Frustrating spins 1/2 on an 8-site fragment of the triangular lattice

All 8 sites have spin s = 1/2. H = Σ J Sᵢ·Sⱼ over 12 bonds:
J = 1 on 2–6, 3–7, 5–6, 7–8
J = −1 on 1–2, 1–5, 3–4, 3–8, 4–5, 4–8
J = x on 1–4, 2–5
As x rises from 0, bound the first point x* at which the ground state's total spin changes.

Bounds are rounded outwards (lower ones down, upper ones up), and the intercepts and slopes of the states' lines are rounded up. Percentages come from the printed bounds.

Write H = A + xB. For x ≤ 0, Lieb–Mattis applies to the sublattices {1…5,8} and {6,7}, of spins 6×1/2 = 3 and 2×1/2 = 1, so S = 2. Let E be the lowest energy with S = 2, and F that of the other 4 sectors. Certified diagonalization (<0.1 s) gives, at x = 0:
S | multiplets | energy ≥ | slope ⟨B⟩ ≤
0 | 14 | −2.831 | −0.298
1 | 28 | −3.031 | 0.055
2 | 20 | −3.283 | 0.487
3 | 7 | −1.915 | 0.497
4 | 1 | −0.501 | 0.501

Split B into solvable pieces:
  S₁·S₄ ≥ −(1/2)×(1/2 + 1) = −0.75
  S₂·S₅ ≥ −(1/2)×(1/2 + 1) = −0.75
So B ≥ −0.75 − 0.75 = −1.5. By Weyl, F ≥ −3.031 − 1.5x while E's state at x = 0 gives E ≤ −3.282 + 0.487x, so x* ≥ 0.251/1.987 ≥ 0.126.

E and F are concave, so they lie above their chords and below their states' lines ⟨A⟩ + x⟨B⟩. The spin holds while one of E's lines is under F's chords, and has changed once one of F's lines is under E's chords. A coarse scan first finds the spin changed at x = 0.5, so start there.
x = 0.5: E ≥ −3.042 with line −3.279 + 0.476x, and F ≥ −3.055 (S = 1) with line −2.98 − 0.149x.
  −3.279 + 0.476x minus F's chord is −0.248 at 0 and 0.014 at 0.5, so x* ≥ 0.5×0.248/0.262 ≥ 0.4732.
  −2.98 − 0.149x minus E's chord is 0.303 at 0 and −0.0125 at 0.5, so x* ≤ 0.5×0.303/0.3155 ≤ 0.4802.
x = 0.475: E ≥ −3.0532 with line −3.2794 + 0.4766x, and F ≥ −3.0513 (S = 1) with line −2.9846 − 0.1401x.
  [0, 0.475] is safe: at worst, at 0.475, −3.053 < −3.052.
  −3.2794 + 0.4766x minus F's chord is −0.001715 at 0.475 and 0.0139 at 0.5, so x* ≥ 0.475 + 0.025×0.001715/0.015615 ≥ 0.4777.
  −2.9846 − 0.1401x minus E's chord is 0.0020525 at 0.475 and −0.01265 at 0.5, so x* ≤ 0.475 + 0.025×0.0020525/0.0147025 ≤ 0.4785.

So 0.4777 ≤ x* ≤ 0.4785. The width is 0.17% of the lower end, and Weyl's bound reached 26% of that end. To first order in x, S = 0 would cross at (−2.831 + 3.283)/(0.487 + 0.298) ≈ 0.576. Classical spins start to cant near 0.500. Further diagonalization finds a ground state with S = 1 at x = 0.48 and 0.5; S = 0 at x = 1, 1.5, 2, 3, 5 and 10.